Ground-state bootstrap of three planar rotors with gear-like coupling

The angles φⱼ have period 2π, and nⱼ = −i ∂/∂φⱼ has no cut-off. H = n₁² + n₂² + n₃² + V, with
  V = −cos φ₁ − cos φ₂ − cos φ₃ − 4 cos(2φ₁ + φ₂) − 4 cos(2φ₁ + φ₃) − 4 cos(2φ₂ + φ₃).
Bound the ground energy E₀ on both sides.

Bounds are rounded outwards (lower ones down, upper ones up). Gaps and growth factors come from the printed numbers.

The ground state is invariant under (φ₁, φ₂, φ₃) → (−φ₁, −φ₂, −φ₃). For an angle θ, write i[H, θ] = 2κm with [θ, m] = i, and V′ = i[m, V]. The stationarity of m sin tθ is the recursion 2κt⟨m cos tθ m⟩ = ⟨V′ sin tθ⟩ − ½κt³⟨cos tθ⟩. For instance, at t = 1:
  θ = 2φ₁ + φ₂: κ = 5, m = 0.4n₁ + 0.2n₂, V′ = 0.4 sin φ₁ + 0.2 sin φ₂ + 4 sin(2φ₁ + φ₂) + 3.2 sin(2φ₁ + φ₃) + 1.6 sin(2φ₂ + φ₃)
    ⟨m cos θ m⟩ = 0.2 + 0.01⟨cos 2φ₁⟩ + 0.02⟨cos(φ₁ + φ₂)⟩ + 0.16⟨cos(φ₂ − φ₃)⟩ − 0.25⟨cos(2φ₁ + φ₂)⟩ − 0.02⟨cos(3φ₁ + φ₂)⟩ − 0.01⟨cos(2φ₁ + 2φ₂)⟩ + 0.08⟨cos(2φ₁ − φ₂ − φ₃)⟩ − 0.2⟨cos(4φ₁ + 2φ₂)⟩ − 0.16⟨cos(4φ₁ + φ₂ + φ₃)⟩ − 0.08⟨cos(2φ₁ + 3φ₂ + φ₃)⟩
  θ = 2φ₁ + φ₃: κ = 5, m = 0.4n₁ + 0.2n₃, V′ = 0.4 sin φ₁ + 0.2 sin φ₃ + 3.2 sin(2φ₁ + φ₂) + 4 sin(2φ₁ + φ₃) + 0.8 sin(2φ₂ + φ₃)
    ⟨m cos θ m⟩ = 0.2 + 0.01⟨cos 2φ₁⟩ + 0.02⟨cos(φ₁ + φ₃)⟩ + 0.16⟨cos(φ₂ − φ₃)⟩ − 0.25⟨cos(2φ₁ + φ₃)⟩ − 0.02⟨cos(3φ₁ + φ₃)⟩ − 0.01⟨cos(2φ₁ + 2φ₃)⟩ + 0.04⟨cos(2φ₁ − 2φ₂)⟩ − 0.16⟨cos(4φ₁ + φ₂ + φ₃)⟩ − 0.2⟨cos(4φ₁ + 2φ₃)⟩ − 0.04⟨cos(2φ₁ + 2φ₂ + 2φ₃)⟩

For a real periodic F, H is the local energy ε = (H exp F)/exp F plus a positive form in the operators ∂ⱼ − ∂ⱼF. Take
  F = 0.49 cos φ₁ + 0.68 cos φ₂ + 0.79 cos φ₃ + 0.32 cos(2φ₁ + φ₂) + 0.32 cos(2φ₁ + φ₃) + 0.34 cos(2φ₂ + φ₃)
  ∂₁F = −0.49 sin φ₁ − 0.64 sin(2φ₁ + φ₂) − 0.64 sin(2φ₁ + φ₃)
  ∂₂F = −0.68 sin φ₂ − 0.32 sin(2φ₁ + φ₂) − 0.68 sin(2φ₂ + φ₃)
  ∂₃F = −0.79 sin φ₃ − 0.32 sin(2φ₁ + φ₃) − 0.34 sin(2φ₂ + φ₃)
  ε = −1.4643 − 0.51 cos φ₁ − 0.32 cos φ₂ − 0.21 cos φ₃ − 0.35035 cos 2φ₁ − 0.3136 cos(φ₁ + φ₂) − 0.3136 cos(φ₁ + φ₃) − 0.0374 cos 2φ₂ − 0.4624 cos(φ₂ + φ₃) − 0.4096 cos(φ₂ − φ₃) + 0.31205 cos 2φ₃ − 2.4 cos(2φ₁ + φ₂) − 2.4 cos(2φ₁ + φ₃) − 2.3 cos(2φ₂ + φ₃) + 0.3136 cos(3φ₁ + φ₂) + 0.3136 cos(3φ₁ + φ₃) + 0.2176 cos(2φ₁ + 2φ₂) + 0.2528 cos(2φ₁ + 2φ₃) − 0.2176 cos(2φ₁ − φ₂ − φ₃) − 0.1088 cos(2φ₁ − 2φ₂) + 0.4624 cos(3φ₂ + φ₃) + 0.2686 cos(2φ₂ + 2φ₃) + 0.256 cos(4φ₁ + 2φ₂) + 0.4096 cos(4φ₁ + φ₂ + φ₃) + 0.256 cos(4φ₁ + 2φ₃) + 0.2176 cos(2φ₁ + 3φ₂ + φ₃) + 0.1088 cos(2φ₁ + 2φ₂ + 2φ₃) + 0.289 cos(4φ₂ + 2φ₃)
A sum of squares proves ε ≥ −8.5, so E₀ ≥ −8.5.

At level L, an operator O combines products of up to L of V's exponentials, and of up to L − 1 with one nⱼ. Every state has ⟨O†O⟩ ≥ 0, and the ground state is stationary and has ⟨O†[H, O]⟩ ≥ 0 too. The least and greatest ⟨H⟩ that they allow bound E₀, by exactly checked semidefinite duals. The gap is from the lower bound to the best trial energy, relative to the energy gained from V, −E₀ ≈ 6.84.

L | operators | lower, from ⟨O†O⟩ alone | lower | upper | gap | seconds
1 | 16 | −7.77 | −7.54 | none | 0.10 | 0.2
2 | 108 | −6.8503 | −6.8440 | −2.00 | 5.0×10⁻⁴ | 96

Trial states give E₀ ≤ −6.49 (a product state) and E₀ ≤ −6.8406 (all |nⱼ| ≤ 9). With constraints left out at level 2:

restriction | lower | distance from the best trial energy grows by
only multiples of one term's angle | −6.866 | ×7.5
no new operator uses φ₁ | −6.862 | ×6.3
no new operator uses φ₂ | −6.856 | ×4.5

The constraints bound other means too. The last two columns are uncertified.

mean of | certified at level 2, with ⟨H⟩ ≤ the trial energy | an optimum of ⟨O†O⟩ ≥ 0 at level 1 | product state
cos(2φ₁ + φ₂) | [0.6666, 0.6695] | 0.69 | 0.67
cos(2φ₁ + φ₃) | [0.6583, 0.6615] | 0.68 | 0.64

Second-order perturbation theory gives −6.300, which is provably too high. The harmonic approximation min V + ½Σω, with min V ≈ −15 and ω ≈ 2.98, 5.98, 9.02, gives −6.01, which is provably too high.